The magnetization curve of a spin-(1, ½, ½, 1) Heisenberg strip with four sites, one square and one pendant spin per cell

Each cell n ∈ ℤ has spins aₙ, bₙ, cₙ and dₙ of lengths 1, ½, ½ and 1 (ħ = 1), and

H = H₀ − h Sᶻ_total, with H₀ = Σₙ [aₙ·bₙ + aₙ·cₙ + cₙ·dₙ + cₙ·cₙ₊₁ + dₙ·aₙ₊₁].

Bound M, the ground state's Sᶻ per cell, for h ≥ 0.

Bounds on energies, M and h are rounded outwards (lower ones down, upper ones up). Widths come from the printed bounds.

Let e(h) be the ground-state energy per cell. At h = 2.8, the translates of

K = a₂·b₂ + a₂·c₂ + c₁·d₁ + c₁·c₂ + d₁·a₂ − 2.8 aᶻ₂ − 2.8 bᶻ₂ − 1.35 cᶻ₁ − 1.45 cᶻ₂ − 2.8 dᶻ₁

add up to H. The lowest sectors of K begin at −5.697 for total Sᶻ = ½ (18 states), −6.728 for 3/2 (12), −6.7413 for 5/2 (5) and −5.65 for 7/2 (1). So e(2.8) ≥ −6.742.

Below, L ≤ e comes in the same way from clusters of up to nine spins, with optimized weights. These are separate certificates, which are not printed, and L(2.8) = −6.594 improves on the bound from K. A matrix-product state with ⟨H₀⟩ ≤ ε and magnetization m (both rounded safely) gives e ≤ U = ε − hm, rounded up. Reversing all spins shows that M ≥ 0 for h > 0. A ground state at h is a trial state at h′, so (h′ − h)M ≤ U(h) − L(h′), and the best h′ on each side gives the last column. A cluster certificate proves M = 3 for h > 4.578.

h | ε | m | U | L | proved M
0 | −3.8473 | 0 | −3.8473 | −3.928 | within ±0.35
0.4 | −3.7766 | 0.2526 | −3.8776 | −3.984 | 0 to 0.65
0.8 | −3.6006 | 0.5546 | −4.0442 | −4.137 | 0.15 to 0.91
1.2 | −3.3644 | 0.7897 | −4.312 | −4.415 | 0.43 to 1.14
1.6 | −3.0039 | 1.0486 | −4.6816 | −4.766 | 0.68 to 1.43
2 | −2.4083 | 1.3793 | −5.1669 | −5.25 | 1.00 to 1.78
2.4 | −1.7158 | 1.6943 | −5.7821 | −5.877 | 1.33 to 2.03
2.8 | −0.9237 | 2.0001 | −6.5239 | −6.594 | 1.61 to 2.35
3.2 | −0.0276 | 2.2994 | −7.3856 | −7.461 | 1.97 to 2.58
3.6 | 0.6789 | 2.5082 | −8.3506 | −8.416 | 2.22 to 2.71
4 | 1.2205 | 2.651 | −9.3835 | −9.463 | 2.41 to 2.83
4.4 | 1.8819 | 2.8079 | −10.4728 | −10.515 | 2.57 to 2.95
4.8 | 2.75 | 3 | −11.65 | −11.65 | 3

The trial magnetization rises at every step of this grid until it saturates.

At h = 2.4, the rows 2 and 2.8 give (−5.25 + 5.7821)/0.4 ≤ M ≤ (−5.7821 + 6.594)/0.4. That interval depends on the cluster (a run of sites in the order a₁, b₁, c₁, d₁, a₂, …) as follows.

best of up to three clusters of each length, by the sum of both L | L(2) | L(2.8) | M(2.4) | width, as a part of saturation | time
c₁…c₂ | −5.538 | −6.742 | 0.61 to 2.40 | 60% | 0.06 s
c₁…d₂ | −5.381 | −6.693 | 1.00 to 2.28 | 43% | 0.1 s
a₁…c₂ | −5.36 | −6.702 | 1.05 to 2.30 | 42% | 0.1 s
a₁…d₂ | −5.331 | −6.673 | 1.12 to 2.23 | 37% | 0.6 s
first table (up to 9 spins) | −5.25 | −6.594 | 1.33 to 2.03 | 23% | 1 s

The rounded table can't prove an exactly flat plateau, but it limits how wide one can be. A state of magnetization M has ⟨H₀⟩ ≥ L + hM for every row of the first table. To be a ground state it must lie at or below every trial energy, which is possible only between the fields listed here for chosen values of M.

M | ⟨H₀⟩ ≥ | lowest h | highest h
0 | −3.928 | 0 | (−3.6006 + 3.928)/0.5546 ≤ 0.60
1 | −3.166 | (−3.166 + 3.6006)/(1 − 0.5546) ≥ 0.97 | (−2.4083 + 3.166)/(1.3793 − 1) ≤ 2.00
2 | −0.994 | (−0.994 + 1.7158)/(2 − 1.6943) ≥ 2.36 | (−0.0276 + 0.994)/(2.2994 − 2) ≤ 3.23